Choosing N-representability conditions beyond P, Q and G: 8 electrons in 6 orbitals of the acetaldehyde enolate with its C2–H6 bond stretched to 1.95 Å

The acetaldehyde enolate (C₂H₃O⁻, SMILES C=C[O-], with its heavy atoms numbered from the left), with its C2–H6 bond stretched from 1.14 to 1.95 Å. It lies in the xy plane. Bond lengths in Å: C2–O 1.26. We keep 8 electrons in 6 localized RHF/cc-pVDZ orbitals, and freeze the other 16. Filled in the mean field: 1 = σ(C2–O), 2 = π(C2–O), 3 = pz(O), 4 = σ(C2–H6). Empty: 5 = σ*(O–C2–H6), 6 = σ*(C2–O).

H = Σ h_pq E_pq + ½ Σ (pq|rs)(E_pq E_rs − δ_qr E_ps), where E_pq = a_p†a_q + b_p†b_q, and a and b annihilate up and down electrons. Our bounds are for this finite model, defined by these rounded integrals, with h_pq = h_qp, (pq|rs) = (qp|rs) = (rs|pq) and all others zero. Repulsion integrals under 12 were replaced by their mean field. All energies are in millihartree.
h11 = −4806, h22 = −3816, h33 = −3820, h44 = −2168, h55 = −2627, h66 = −3214, h12 = 2, h14 = 66, h15 = 9, h16 = 479, h24 = 138, h25 = −382, h26 = 14, h45 = −461, h46 = −204, h56 = −86
(11|11) = 884, (11|22) = 641, (11|33) = 645, (11|44) = 285, (11|55) = 473, (11|66) = 757, (22|22) = 663, (22|33) = 607, (22|44) = 251, (22|55) = 400, (22|66) = 587, (33|33) = 675, (33|44) = 236, (33|55) = 375, (33|66) = 590, (44|44) = 471, (44|55) = 410, (44|66) = 296, (55|55) = 510, (55|66) = 480, (66|66) = 709
(12|12) = 74, (13|13) = 73, (15|15) = 21, (16|16) = 176, (23|23) = 31, (24|24) = 13, (25|25) = 85, (26|26) = 34, (36|36) = 32, (45|45) = 115, (46|46) = 12, (56|56) = 37
(11|14) = −26, (11|15) = −14, (11|16) = −86, (11|24) = −27, (11|25) = 61, (11|45) = 112, (11|46) = 43, (11|56) = −16, (22|12) = 20, (22|14) = −16, (22|16) = −124, (22|25) = 125, (22|45) = 77, (22|46) = 37, (33|12) = 12, (33|14) = −19, (33|16) = −130, (33|25) = 110, (33|45) = 74, (33|46) = 36, (44|12) = −23, (44|14) = 12, (44|15) = 12, (44|16) = 35, (44|25) = −58, (44|26) = −16, (44|45) = −47, (44|46) = −12, (44|56) = 22, (55|12) = −13, (55|16) = 45, (55|24) = −28, (55|25) = −42, (55|26) = −14, (55|45) = 66, (66|14) = −17, (66|16) = −58, (66|24) = −27, (66|25) = 45, (66|45) = 115, (66|46) = 38
(12|16) = −17, (12|25) = 19, (12|26) = −20, (12|56) = −35, (13|36) = −24, (14|16) = 17, (14|25) = −12, (15|26) = −18, (15|56) = 15, (16|24) = −23, (16|25) = −90, (16|26) = −16, (16|45) = 24, (16|46) = −12, (24|25) = 18, (24|45) = −32, (25|26) = 13, (45|46) = 18, (46|56) = 12

How cheaply can we bound the energy E of the lowest singlet to within 0.1? The variational 2-RDM (two-electron reduced density matrix) lower bound, or bootstrap, is a semidefinite program. Its unknowns are the one- and two-body moments (expectation values), and it minimizes ⟨H⟩ under conditions that the true state meets. The moments that it finds, the minimizer, need not be those of any state. They can be taken real, and averaged over spin rotations and the changes of orbitals' signs that leave H unchanged. We start with the sum rules ⟨N⟩ = 8, ⟨E_pq N⟩ = 8⟨E_pq⟩ and ⟨S²⟩ = 0, and with ⟨O†O⟩ ≥ 0 for every O that removes two electrons (the P condition), adds two (Q) or moves one (G). At each step we try further conditions, going on to larger ones, up to a limit, if none gains much. We shortlist them by their results, and from that list keep the cheapest that meets the target, or else the cheapest that gains at least two thirds as much as the best.

For orbital 1, say, α1 = a1†a1, β1 = b1†b1, α1′ = 1 − α1, n1 = E11, m1 = 2 − n1, S1 is its spin, and z1 and s1 project on zero and single occupation. A configuration lists the number of electrons in each orbital. The upper bound comes from a trial state, here the lowest singlet eigenvector, at −16299.217. Its main configurations, with their weights rounded down, are 222200 95.7%, 222020 1.9%, 112211 0.59%, 202220 0.53%, 022202 0.32%, 212210 0.20%. Numbers are computed in floating point unless they are called proved. Proved bounds are rounded outwards. Unproved energies and gains can be off by 1 in their last digit, as we round them so that they add up. Working uses the printed numbers, an expectation value given without working uses the unrounded moments, and a 0 may be a small number rounded.

Step 1. P, Q and G give −16300.560, which leaves a gap of 1.343. We show a few of the moments, rounded, in units of 10⁻⁵. We mostly pick ones that differ a lot from the trial state's, or that a test below depends on.
moment | meaning | trial state | minimizer
z3 | pz(O) empty | 29 | 44
m2n6 | holes in π(C2–O) times electrons in σ*(C2–O) | 970 | 1284
n5n6 | electrons in σ*(O–C2–H6) times electrons in σ*(C2–O) | 935 | 1426
S2·S6 | spin correlation of π(C2–O) and σ*(C2–O) | 122 | 175
S3·S5 | spin correlation of pz(O) and σ*(O–C2–H6) | 0 | −21
E52² | a pair from π(C2–O) to σ*(O–C2–H6) | −14345 | −15187
E61² | a pair from σ(C2–O) to σ*(C2–O) | −11528 | −12022
Against the trial state, the minimizer changes the terms of H that move no electrons by +2.50. Among the others, it saves most on moving a pair from σ(C2–O) to σ*(C2–O) (−0.87), then a pair from π(C2–O) to σ*(O–C2–H6) (−0.72), then an electron from π(C2–O) to σ*(O–C2–H6) (−0.50).

To find the numbered tests, we scan thousands of simple inequalities at the minimizer, and pick a few that it breaks, favouring short ones with a large estimated gain.

(1) The spin of pz(O) can't pair fully with σ*(O–C2–H6) and σ*(C2–O) at once. They have spin j ≤ 1, and its product with a spin ½ is at least −(j + 1)/2. So S3·(S5 + S6) ≥ −s3.
⟨s3 + S3·S5 + S3·S6⟩ = 3 + (−21) + 1 = −17, which is impossible. The trial state gives 0.

(2) X = β3′ + α5 − α3′ takes integer values, so X(X − 1) ≥ 0.
⟨½X(X − 1)⟩ = ⟨α3′ − α3′β3′ − α3′α5 + β3′α5⟩ = 45 − 44 − 29 + 15 = −13, which is impossible. The trial state gives 0.

Erdahl's T1 condition is ⟨O†O + OO†⟩ ≥ 0 for any sum O of products of three annihilators. The three-body terms cancel. T2 is like T1, but for products of a creator followed by two annihilators. Braces limit O to some orbitals. Three sets in braces give the orbitals for each of O's three factors. Doublet or quartet limits O to that spin. We can ask that a few orbitals have a positive reduced density matrix, with only the electron numbers and spins that the other orbitals can complete. Its higher moments are new unknowns, shared with any other condition on those orbitals.
A condition's cost is its number of Lagrange multipliers: one for an equation or inequality, and r(r + 1)/2 for each spin block with r rows, which makes 2034 for P, Q and G. Its least eigenvalue is that of its matrix at the current minimizer, in the moments' units, with a row for each distinct product of operators. Its gain is the rise in the bound when we add it and solve again. A density matrix has a row for each allowed state. Higher moments are chosen to make the least eigenvalue as large as possible, even where kept conditions share them.
To search for good orbitals for a type of condition, we estimate the gains of many choices, solve with up to three of the most promising, and list the best. Other candidates may just take the orbitals of a numbered test. In all we solve with 13 conditions, and list 7.
condition | cost | least eigenvalue | gain
(1) alone | 1 | – | 0.019
density matrix of {3,5} | 15 | −3.0 | 0.019
(2) for every choice of orbitals | 30 | – | 0.021
quartet T2 on {1,5,6} | 45 | −37 | 0.035
(1) for every choice of orbitals | 60 | – | 0.022
density matrix of {1,5,6} | 91 | −5.3 | 0.165
doublet T1 on {4}{1,2,5}{1,2,4,5,6} | 171 | −94 | 0.082
We keep the density matrix of {1,5,6}, and the gap falls to 1.178.

Step 2.
moment | meaning | trial state | minimizer
z3 | pz(O) empty | 29 | 42
n5n6 | electrons in σ*(O–C2–H6) times electrons in σ*(C2–O) | 935 | 1250
S1·S3 | spin correlation of σ(C2–O) and pz(O) | 0 | 6
S4·S6 | spin correlation of σ(C2–H6) and σ*(C2–O) | −21 | −62
E61² | a pair from σ(C2–O) to σ*(C2–O) | −11528 | −11939

(3) The spin of σ(C2–O) can couple to pz(O) only while that holds one electron, and S1·S3 is −¾ in a singlet and ¼ in a triplet. So S1·S3 ≤ ¼ s3.
⟨¼ s3 − S1·S3⟩ = ¼(2) − 6 = −5.5, which is impossible. The trial state gives 0.

(4) W = S3·S5 − 2 S1·S3 vanishes unless pz(O) has an unpaired electron. If only orbital 5 has one too, W ≥ −¾, and if only 1 has, W ≥ −½. If both have, W is −¼ in the quartet and ¼ ± ½√7 in the doublets. So, rounding down, W ≥ −(9/8) s3.
⟨(9/8) s3 + S3·S5 − 2 S1·S3⟩ = (9/8)(2) + (−11) − 2(6) = −20.75, which is impossible. The trial state gives 0.

We solve with 23 conditions, and list 12.
condition | cost | least eigenvalue | gain
(3) alone | 1 | – | 0.009
density matrix of {1,3} | 15 | −3.0 | 0.009
quartet T2 on {3,4,5} | 45 | −7.9 | 0.016
density matrix of {1,3,5} | 91 | −1.1 | 0.017
density matrix of {2,5,6} | 91 | −8.2 | 0.102
(4) for every choice of orbitals | 120 | – | 0.015
doublet T1 on {1,2,5}{1,5,6}{1,5,6} | 153 | −38 | 0.036
T1 on {1,2,6}{1,5,6}{1,5,6} | 163 | −38 | 0.036
quartet T2 on {1,2,6}†{1,2,5}{2,5,6} | 171 | −37 | 0.151
T1 on {2,4,5,6} | 220 | −56 | 0.052
quartet T2 on {1,2,5,6} | 300 | −50 | 0.296
T2 on {1,4}†{1,6}{2,4,5} | 378 | −23 | 0.065
We keep quartet T2 on {1,2,5,6}, and the gap falls to 0.882.

Step 3. The unit is now 10⁻⁴.
moment | meaning | trial state | minimizer
n5 | electrons in σ*(O–C2–H6) | 644 | 663
z3 | pz(O) empty | 3 | 4
n5n6 | electrons in σ*(O–C2–H6) times electrons in σ*(C2–O) | 93 | 123
S3·S5 | spin correlation of pz(O) and σ*(O–C2–H6) | 0 | −1
E51E62 | electrons from σ(C2–O) to σ*(O–C2–H6) and from π(C2–O) to σ*(C2–O) | −323 | −289

(5) This tests the amplitude for moving an electron from σ(C2–O) to σ*(O–C2–H6) with the T2 operators u = b3†a3a5 and v = b3†a1a3, writing (u,v) for ⟨u†v + vu†⟩.
(u,u) = ⟨α3β3′α5 + α3′β3α5′⟩ = ⟨α3′ − α3′β3′ − α3′α5 + β3′α5⟩ = 4 − 4 − 3 + 2 = −1, which is already impossible
(v,v) = ⟨α1α3β3′ + α1′α3′β3⟩ = ⟨β3′ + α1′α3′ − α1′β3′ − α3′β3′⟩ = 4 + 1 − 1 − 4 = 0
(u,v) = ⟨a5†a1α3′ − a5†a1β3′⟩ = 0 − 0 = 0
For O = 3u − v, (O,O) = 9(−1) + 0 − 6(0) = −9, which is impossible. The trial state gives 0.

We solve with 19 conditions, and list 10.
condition | cost | least eigenvalue | gain
(5) alone | 1 | – | 0.025
density matrix of {1,3,5} | 91 | −0.15 | 0.056
quartet T2 on {2,5}†{1,4,5,6}{2,4,5,6} | 210 | −2.8 | 0.056
density matrices of {1,3,4}, {1,3,5} and {1,3,6} | 273 | −0.22 | 0.060
quartet T2 on {2,4,5,6} | 300 | −2.7 | 0.071
T2 on {1,3,5} | 423 | −1.3 | 0.039
doublet T1 on {4,5}{1,2,4}{1,2,5,6} | 435 | −5.0 | 0.099
density matrix of {1,2,5,6} | 507 | −0.30 | 0.377
quartet T2 on {1,2,5,6}†{1,4,5,6}{2,4,5,6} | 820 | −5.6 | 0.427
T1 on {1,2,4,5,6} | 875 | −6.5 | 0.162
The last addition has raised the gain of the density matrix of {1,3,5} from 0.017 to 0.056. We keep the density matrix of {1,2,5,6}, and the gap falls to 0.505.

Step 4. The unit is now 10⁻⁵.
moment | meaning | trial state | minimizer
z3 | pz(O) empty | 29 | 35
m3n5 | holes in pz(O) times electrons in σ*(O–C2–H6) | 7 | 70
n5n6 | electrons in σ*(O–C2–H6) times electrons in σ*(C2–O) | 935 | 1119
S3·S5 | spin correlation of pz(O) and σ*(O–C2–H6) | 0 | −14
E61E52 | electrons from σ(C2–O) to σ*(C2–O) and from π(C2–O) to σ*(O–C2–H6) | 14400 | 14680
Against the trial state, the minimizer changes the terms of H that move no electrons by +1.34. Among the others, it saves most on moving two electrons from σ(C2–O) and π(C2–O) to σ*(O–C2–H6) and σ*(C2–O) (−0.50), then a pair from σ(C2–O) to σ*(C2–O) (−0.21), then a pair from σ(C2–H6) to σ*(O–C2–H6) (−0.15).

(6) W = 2 S2·S3 + S3·S5 vanishes unless pz(O) has an unpaired electron. If only orbital 2 has one too, W ≥ −3/2, and if only 5 has, W ≥ −¾. If both have, W is ¾ in the quartet and −¾ ± ½√3 in the doublets. So, rounding down, W ≥ −(13/8) s3.
⟨(13/8) s3 + 2 S2·S3 + S3·S5⟩ = −10, which is impossible. The trial state gives 0.

We solve with 12 conditions, and list 8.
condition | cost | least eigenvalue | gain
(6) alone | 1 | – | 0.012
density matrix of {1,3,5} | 91 | −1.0 | 0.026
(6) for every choice of orbitals | 120 | – | 0.019
quartet T2 on {2,4,5,6} | 300 | −27 | 0.054
T1 on {4,5}{2,4,5}{1,2,5,6} | 328 | −31 | 0.035
density matrices of {1,2,3}, {1,3,4}, {1,3,5} and {1,3,6} | 364 | −1.6 | 0.028
doublet T1 on {4,5,6}{1,2,4,6}{1,2,5,6} | 741 | −42 | 0.074
quartet T2 on {1,2,5,6}†{1,4,5,6}{2,4,5,6} | 820 | −34 | 0.191
We keep quartet T2 on {1,2,5,6}†{1,4,5,6}{2,4,5,6}, and the gap falls to 0.314.

Step 5.
moment | meaning | trial state | minimizer
n5 | electrons in σ*(O–C2–H6) | 6443 | 6508
z3 | pz(O) empty | 29 | 33
S3·S4 | spin correlation of pz(O) and σ(C2–H6) | 0 | 4
S3·S5 | spin correlation of pz(O) and σ*(O–C2–H6) | 0 | −9
E61E52 | electrons from σ(C2–O) to σ*(C2–O) and from π(C2–O) to σ*(O–C2–H6) | 14400 | 14603

(7) The spin of σ(C2–H6) can couple to pz(O) only while that holds one electron. So S3·S4 ≤ ¼ s3.
⟨¼ s3 − S3·S4⟩ = −3, which is impossible. The trial state gives 0.

T2′ extends T2 by letting each of its two squares add its own single annihilators, on any of the same orbitals, to O.
We solve with 17 conditions, and list 11.
condition | cost | least eigenvalue | gain
(7) alone | 1 | – | 0.004
(7) for every choice of orbitals | 30 | – | 0.009
quartet T2 on {3,4,5,6} | 300 | −6.5 | 0.015
density matrix of {3,4,5,6} | 507 | −0.86 | 0.021
T1 on {2,4}{1,2,5,6}{1,4,5,6} | 573 | −8.2 | 0.007
doublet T1 on {4,5,6}{1,2,4,6}{1,2,5,6} | 741 | −8.9 | 0.007
quartet T2 on {2,3,4,5}†{1,4,5,6}{3,4,5,6} | 820 | −7.4 | 0.016
density matrices of {1,3,4,5} and {3,4,5,6} | 1014 | −0.86 | 0.023
all of T1 | 2695 | −12 | 0.045
T2′ on {1,2,4,6}†{4,5,6}{2,4,5,6} | 2785 | −14 | 0.045
quartet T2 | 4095 | −17 | 0.082
The last addition has cut the gain of doublet T1 on {4,5,6}{1,2,4,6}{1,2,5,6} from 0.074 to 0.007. We keep quartet T2, and the gap falls to 0.232.

In one more step we solve with 2 conditions, but the one that we would keep narrows the gap by only 9%. We stop without it.

These five additions cost 5813, and fall short of the target. Leaving out each addition in turn would lose 0.000, 0.000, 0.088, 0.000 and 0.082. For comparison, P, Q and G would leave 0.789 with all of T1 at a cost of 2695, or 0.038 with all of T2′ at a cost of 30201.

For the conditions that we kept, the Lagrange multipliers write H as a constant plus terms with nonnegative expectation values (a sum-of-squares certificate, too long to print). Rounding them and the trial state, checking in exact arithmetic and rounding the result outwards proves −16299.449 ≤ E ≤ −16299.216.
Evaluating the certificate in the trial state shows where the remaining gap is, rounded so as to add up: 0.018 in P, 0.016 in Q, 0.126 in G, 0.001 in the density matrix of {1,5,6}, 0.013 in the density matrix of {1,2,5,6}, 0.001 in quartet T2 on {1,2,5,6}†{1,4,5,6}{2,4,5,6} and 0.057 in quartet T2. The other condition has under 0.001.